TM gap above band 4 of a rectangular photonic crystal of round rods, with plane group p2gg

Light in the plane of an infinite crystal obeys −∇²E = (2πν)² εE, for the field perpendicular to the plane, where ν is 1 over the vacuum wavelength. The cell is spanned by perpendicular vectors of lengths 1 and 1.25. With centres in fractional coordinates, ε = 16 in discs of radius 0.16 centred at (0.2, 0.35), (0.3, 0.85), (0.7, 0.15) and (0.8, 0.65); and ε = 2 elsewhere. Bound max ν₄(k) and min ν₅(k) over the Brillouin zone.

Bounds, including that on |k|, are rounded outwards (lower ones down, upper ones up). So are the percentages that bound gap/midgap, which come from the printed bounds on ν.

Wave vectors are listed in the reciprocal basis, so exp(2πi G·r) is periodic for integers G = (h, j), and |G|² = h² + 0.64j². The discs fill f = 4×π×0.16²/1.25 ≈ 0.25736 of the cell. So ε has mean 5.603 and Fourier coefficients 14 × f F S, where F = 2J₁(x)/x at x = 2π|G| × radius, and S is the mean of exp(−2πi G·r) over the centres. These are the first few, with each entry calculated from unrounded values:

G | G² | x | F | S | coefficient
(0, 1) | 0.64 | 0.80 | 0.921 | 0 | 0
(1, 0) | 1 | 1.01 | 0.879 | 0 | 0
(1, 1) | 1.64 | 1.29 | 0.807 | −0.182 | −0.528
(0, 2) | 2.56 | 1.61 | 0.710 | −0.309 | −0.790
(1, 2) | 3.56 | 1.90 | 0.613 | 0.905 | 1.997
(2, 0) | 4 | 2.01 | 0.573 | −0.809 | −1.670
(2, 1) | 4.64 | 2.17 | 0.518 | −0.476 | −0.887

Write [g] for a function's matrix in the kept plane waves. Ritz's method, with [ε], gives upper bounds. By Cauchy–Schwarz, multiplication by a positive g is at least the operator that is [1/g]⁻¹ on those waves and 0 on the rest. Apply that to g = c − ε, with a constant c > 16. The omitted waves then decouple and see ε = c. So replacing [ε] by c − [1/g]⁻¹ gives lower bounds, so long as each omitted wave has |k + G|² ≥ cν².

Symmetry and time reversal leave 1/4 of the zone, a quadrilateral with corners Γ = (0, 0), Y = (0, 1/2), X = (1/2, 0) and S = (1/2, 1/2). There |k| ≤ 0.6404, so c = (least omitted |G| − 0.6404)²/0.56², rounded down, serves up to ν = 0.56. Where a coarse search puts the edges:

waves | next G² | c | ν₄ at Y | ν₅ at (3/8, 0) | time
15 | 4 | 5.89 | ≤ 0.356, no lower bound | ≤ 0.506, no lower bound | 4 ms
47 | 11.56 | 24.2 | [0.328, 0.341] | [0.437, 0.478] | 10 ms
133 | 35.24 | 89.4 | [0.3388, 0.3404] | [0.4672, 0.4711] | 40 ms
353 | 89.96 | 249 | [0.33995, 0.34025] | [0.46971, 0.47049] | 0.4 s

With 353 waves, the symmetry points and corners have:

k | vacuum ν² | ν₄ | ν₅
Γ | 0, 16/25 (×2), 1 (×2) | [0.332, 0.333] | [0.487, 0.489]
Y | 4/25 (×2), 29/25 (×4) | [0.339, 0.341] | [0.509, 0.511]
X | 1/4 (×2), 0.89 (×4) | [0.314, 0.316] | [0.472, 0.474]
S | 0.41 (×4), 1.69 (×4) | [0.262, 0.263] | [0.520, 0.522]

The quadratic form is convex in k. So on a triangle, the top Ritz value in the centre's four lowest states is greatest at a corner, and bounds ν₄ from above. Five triangles give ν₄ ≤ 0.3634, as the worst cell keeps the better bound that the same test gave on a larger cell, from which it was cut:

corners | its ν there | bound kept from a larger cell
Γ, Y, (1/4, 1/4) | 0.3408, 0.3569, 0.3374 | –
Γ, (1/4, 0), (1/4, 1/4) | 0.3509, 0.3233, 0.3438 | –
(1/4, 0), X, (1/4, 1/4) | 0.3255, 0.3308, 0.3329 | –
(1/4, 1/4), Y, S | 0.3336, 0.3741, 0.2848 | 0.3634 on Γ, Y, S
(1/4, 1/4), X, S | 0.3356, 0.3431, 0.2801 | –

For ν₅, take the lower-bound form, replace it by its tangent in k at the centre, and add a large penalty, of rank four, on its own four lowest states there. The least eigenvalue is then at most ν₅², and concave in k, so it's least at a corner. Five triangles give ν₅ ≥ 0.4502:

corners | its ν there
Γ, Y, S | 0.4502, 0.4891, 0.4643
Γ, (1/4, 0), (1/4, 1/4) | 0.4712, 0.4727, 0.4731
(1/4, 0), X, (1/4, 1/4) | 0.4712, 0.4561, 0.4793
(1/4, 1/4), X, (1/2, 1/4) | 0.4792, 0.4564, 0.4845
(1/4, 1/4), (1/2, 1/4), S | 0.4741, 0.4871, 0.5130

Now bisect the worst cell repeatedly, each half keeping its parent's bound if that is better.

triangles | max ν₄ ≤ | min ν₅ ≥ | gap/midgap ≥ | time
2 + 2 | 0.3784 | 0.4364 | 14.2% | 0.1 s
5 + 5 | 0.3634 | 0.4502 | 21.3% | 0.4 s
20 + 20 | 0.3423 | 0.4688 | 31.1% | 2.5 s
80 + 80 | 0.3405 | 0.4694 | 31.8% | 10 s

So 0.3405 < ν < 0.4694 has no TM mode. Conversely ν₄ ≥ 0.3401 at (0, 7/16) and ν₅ ≤ 0.4703 at (13/32, 0), which encloses both edges and limits the ratio to 32.2%. Before rounding, the cutoff's uncertainty in those two levels makes up nearly all of the enclosures' combined width. Those two Ritz states hold 94% and 65% of their electric energy where ε = 16.

TE modes fill this gap: band 2 runs from below 0.23 at Y to above 0.418 at Γ and band 3 runs from below 0.372 at S to above 0.531 at Y.

With 147 waves and other sizes:

radius | max ν₄ | min ν₅
0.13 | [0.372, 0.377] | [0.537, 0.543]
0.15 | [0.348, 0.352] | [0.488, 0.495]
0.17 | [0.329, 0.332] | [0.442, 0.449]
0.19 | [0.315, 0.318] | [0.402, 0.408]

Raising ε anywhere lowers every frequency, so 0.377 < ν < 0.402 stays free of TM modes even if each radius errs independently by up to 0.03.